Band minimum with Raman-type spin–orbit coupling, in a square lattice with plane group p4mm

A spin-½ particle in the infinite plane has H = p² + 0.8 p₁σy + 0.4 σz + V, where p₁ and p₂ are the components of −i∇ along ∇x and across it (on the side of ∇y), and

V = −0.2 C₁ + 0.5 C₂ − 0.2 C₃ + 0.3 C₄
C₁ = cos x + cos y
C₂ = cos x cos y
C₃ = cos 2x + cos 2y
C₄ = cos 2x cos 2y

Lengths are in units of a/2π and energies of (2πħ/a)²/2m, for a square of side a. Reciprocal vectors G = (h, j) have integer entries, and |G|² = h² + j². Bound its least energy E₁ over all Bloch vectors.

Bounds are rounded outwards (lower ones down, upper ones up), and squared distances are rounded up. Percentages come from the printed numbers.

Term by term V ≥ −(0.2×2 + 0.5×1 + 0.2×2 + 0.3×1) = −1.6, and subdividing the cell proves V ≥ v = −0.613. First bound E₀, the least energy of p² + V, whose eigenfunction is positive and so fully symmetric.

function | t = p² | mean square
f₁ = 1 | 0 | 1
f₂ = cos x + cos y | 1 | 1
f₃ = cos x cos y | 2 | 1/4
f₄ = cos 2x + cos 2y | 4 | 1
f₅ = cos 2x cos y + cos x cos 2y | 5 | 1/2
f₆ = cos 2x cos 2y | 8 | 1/4
f₇ = cos 3x + cos 3y | 9 | 1
f₈ = cos 3x cos 2y + cos 2x cos 3y | 13 | 1/2

C₁f₁ = f₂
C₂f₁ = f₃
C₃f₁ = f₄
C₄f₁ = f₆
Vf₁ = −0.2 f₂ + 0.5 f₃ − 0.2 f₄ + 0.3 f₆
C₁f₂ = f₁ + 2 f₃ + (1/2) f₄
C₂f₂ = (1/2) f₂ + (1/2) f₅
C₃f₂ = (1/2) f₂ + f₅ + (1/2) f₇
C₄f₂ = (1/2) f₅ + (1/2) f₈
Vf₂ = −0.2 f₁ + 0.15 f₂ − 0.4 f₃ − 0.1 f₄ + 0.2 f₅ − 0.1 f₇ + 0.15 f₈

Orthogonal to f₁ and f₂, p² + V ≥ t + v ≥ 2 − 0.613 = 1.387. So E = −0.082 is a lower bound if the Schur complement of p² + V − E on f₁ and f₂ is nonnegative. Each other function lowers that by at most the product of its couplings over t + v − E, which leaves [[a, b], [b, c]], with
a = 0.082 − 0.0625/1.469 − 0.04/3.469 − 0.0225/7.469 ≥ 0.0249
c = 1.232 − 0.04/1.469 − 0.01/3.469 − 0.02/4.469 − 0.01/8.469 − 0.01125/12.469 ≥ 1.1953
|b| = |−0.2 + 0.05/1.469 − 0.02/3.469| ≤ 0.1718
As a > 0 and ac ≥ b², E₀ ≥ −0.082. From above, f₁ + u f₂ has energy (−0.4 u + 1.15 u²)/(1 + u²), and u = 0.17 gives E₀ ≤ −0.033. More functions give −0.0737 ≤ E₀ ≤ −0.0736.

Without V the least energy is min [p² − √(0.64 p² + 0.16)] = −0.4, so E₁ ≥ −1.013. Multiplying the minimizing spinor plane wave by that eigenfunction gives E₁ ≤ E₀ − 0.4 ≤ −0.473. Completing squares, H = (p₁ + 0.4σy)² + p₂² − 0.16 + 0.4σz + V. A gauge field, even a matrix one, can't bring the kinetic energy below that of the spinor's modulus, so this diamagnetic inequality gives E₁ ≥ E₀ − 0.16 − 0.4 ≥ −0.634. Or give a share s of p² to the spin terms and the rest to V, and add the two parts' least energies. These rows include the best of s = 0.1, 0.2, …, 0.9:

s | spin part ≥ | lattice part ≥ | E₁ ≥
0.4 | −0.500 | −0.113 | −0.613
0.6 | −0.417 | −0.154 | −0.571
0.8 | −0.400 | −0.247 | −0.647

V's symmetries that keep the two axes, with the spin turned to match and time reversed for each reflection, leave 1/4 of the zone, a quadrilateral with corners Γ = (0, 0), X = (1/2, 0), X′ = (0, 1/2) and M = (1/2, 1/2). Keep 138 spinor waves, and use H ≥ p² − 0.8 |p| − 1.013 on the rest, with |p| ≥ |G| − max |k|, in a Schur complement at energy 0.5, to get a lower matrix. Cut the domain into cells, and let μ be the lower matrix's least eigenvalue at k, which is at most the lowest band there. For any point c, μ − |k − c|² is concave in k, so its least value at the corners bounds the whole cell. With rounded entries, eight triangles give E₁ ≥ −0.493:

corners | μ there | c | squared distance to c | least difference
Γ, (0, 1/4), (1/4, 1/4) | −0.484, −0.427, −0.413 | (0.05, 0.05) | 0.005, 0.043, 0.080 | −0.493
Γ, (1/8, 0), (1/8, 1/8) | −0.484, −0.481, −0.466 | (0.05, 0) | 0.003, 0.006, 0.022 | −0.488
(0, 1/4), X′, (1/4, 1/4) | −0.427, −0.294, −0.413 | (0.1, 0.25) | 0.010, 0.073, 0.023 | −0.437
(1/8, 0), (1/4, 0), (1/8, 1/8) | −0.481, −0.471, −0.466 | (0.15, 0) | 0.001, 0.010, 0.017 | −0.483
(1/8, 1/8), (1/4, 0), (1/4, 1/4) | −0.466, −0.471, −0.413 | (0.2, 0.05) | 0.012, 0.005, 0.043 | −0.478
(1/4, 0), X, (1/4, 1/4) | −0.471, −0.438, −0.413 | (0.31, 0.01) | 0.004, 0.037, 0.062 | −0.475
(1/4, 1/4), X′, M | −0.413, −0.294, −0.239 | (0.24, 0.26) | 0.001, 0.116, 0.126 | −0.414
(1/4, 1/4), X, M | −0.413, −0.438, −0.239 | (0.4, 0.1) | 0.045, 0.020, 0.170 | −0.458

Ritz's value at Γ gives E₁ ≤ −0.483316. The slack is the distance to the best upper bound, as a share of E₀ − E₁ ≈ 0.410. Now bisect the worst cell repeatedly, each half keeping its parent's bound if that is better. Here the corner values and distances aren't rounded.

method | E₁ ≥ | slack | time
diamagnetic | −0.634 | 37% | –
sharing, s = 0.6 | −0.571 | 21% | –
two triangles | −0.528 | 11% | 36 ms
eight triangles | −0.4893 | 1.5% | 0.2 s
30 triangles | −0.483320 | 0.00098% | 0.8 s

So −0.483320 ≤ E₁ ≤ −0.483316. The spin terms gain between 1.02 and 1.03 times what they do without V. At other couplings:

spin–orbit terms times | E₀ − E₁ | without V | a near-best k
0.5 | [0.401, 0.403] | 0.400 | (0, 0)
1 | [0.409, 0.410] | 0.400 | (0, 0)
1.5 | [0.511, 0.512] | 0.471 | (0.50, 0)